Temple and Schur bounds for Ni₄ as a cubane

All 4 sites are Ni²⁺ (s = 1). H = Σ J Sᵢ·Sⱼ over 6 bonds (model values, cm⁻¹):
J = 12 on 3–4
J = 10 on 1–2, 2–3
J = −8 on 1–3, 1–4, 2–4
Bound E(S), the lowest energy of total spin S, and find the ground state's spin.

Bounds are rounded outwards (lower ones down, upper ones up), and the terms of Schur's sum are rounded up. Errors and differences come from the printed numbers.

With S(…) summing spins, H is H₀ = 12 S₃·S₄ − 8 S₁·S(3,4) + 10 S(1,3,4)·S₂ plus V = −18 S₂·S₄. If S(3,4) and S(1,3,4) have spins a and b, H₀ has Kambe's levels ε = 10 a(a+1) − 9 b(b+1) + 5 S(S+1) − 26. Also −18 S₂·S₄ ≥ −18×1×1 = −18.

By Weyl, a sector's nth level is at least its nth ε − 18; ρ is this bound for n = 2. Its first Kambe state has ⟨H⟩ = η ≥ E, where each bond of V adds J × projection factors × the dot product of the groups it joins. V's squared elements w to other states follow from 6j symbols, and only nonzero ones are listed. Temple gives E ≥ η − Σw/(ρ − η) if η < ρ. The Schur complement gives E ≥ L if L < ρ and Σ w/(ε − 18 − L) ≤ η − L.

S = 0, 3 multiplets: (a, b) = (0, 1) at ε = −44, (1, 1) at −24, (2, 1) at 16.
  η = −44 + 0 = −44, and ρ = −42.
  To (1, 1) at −24: w = 18²×4/3 = 432
  Temple: E ≥ −44 − 432/2 ≥ −260.0, worse than Weyl's −62.
  Schur: L = −63.9 works, as 432/21.9 ≤ 19.73 ≤ 19.9. Weyl's −62 is better.

S = 1, 6 multiplets: (a, b) = (1, 2) at ε = −50, (0, 1) at −34, (1, 1) at −14, (2, 2) at −10, …
  η = −50 − 18×(1/4)×(−3) = −36.5, and ρ = −52.
  To (0, 1) at −34: w = 18²×5/9 = 180
  To (1, 1) at −14: w = 18²×5/48 = 33.75
  To (2, 2) at −10: w = 18²×3/16 = 60.75
  To (2, 1) at 26: w = 18²×1/144 = 2.25
  Temple fails, as η ≥ ρ.
  Schur: L = −60.6 works, as 180/8.6 + 33.75/28.6 + 60.75/32.6 + 2.25/68.6 ≤ 20.94 + 1.19 + 1.87 + 0.04 = 24.04 ≤ 24.1.

S = 2, 6 multiplets: (a, b) = (2, 3) at ε = −44, (1, 2) at −30, (0, 1) at −14, (1, 1) at 6, …
  η = −44 − 18×(1/3)×(−4) = −20, and ρ = −48.
  To (1, 2) at −30: w = 18²×7/15 = 151.2
  To (2, 2) at 10: w = 18²×7/45 = 50.4
  Temple fails, as η ≥ ρ.
  Schur: L = −52.8 works, as 151.2/4.8 + 50.4/44.8 ≤ 31.5 + 1.13 = 32.63 ≤ 32.8.

Diagonalization certifies −55.15 ≤ E(0) ≤ −55.14. Errors from that upper end, relative to η − E ≈ −44 + 55.14 = 11.14, with Schur and Ritz keeping the lowest Kambe states exactly:
  Weyl: ≥ −62 (62%)
  Temple: ≥ −260.0 (1839%)
  1 state: ≥ −63.9 (79%), ≤ −44 (100%)
  2 states: ≥ −55.41 (2.4%), ≤ −54.84 (2.7%)
Second-order perturbation theory, −44 − 432/20 ≈ −65.6, is too low by 94% of η − E.

For other spins Weyl gives E(3) ≥ −32 from (2, 3), E(4) ≥ 8 from (2, 3). That leaves S = 0 and 1 open. With every sector diagonalized, E(0) ≤ −55.14 and any other spin has E ≥ −53.26, so 0 is lowest, by at least 1.88 cm⁻¹.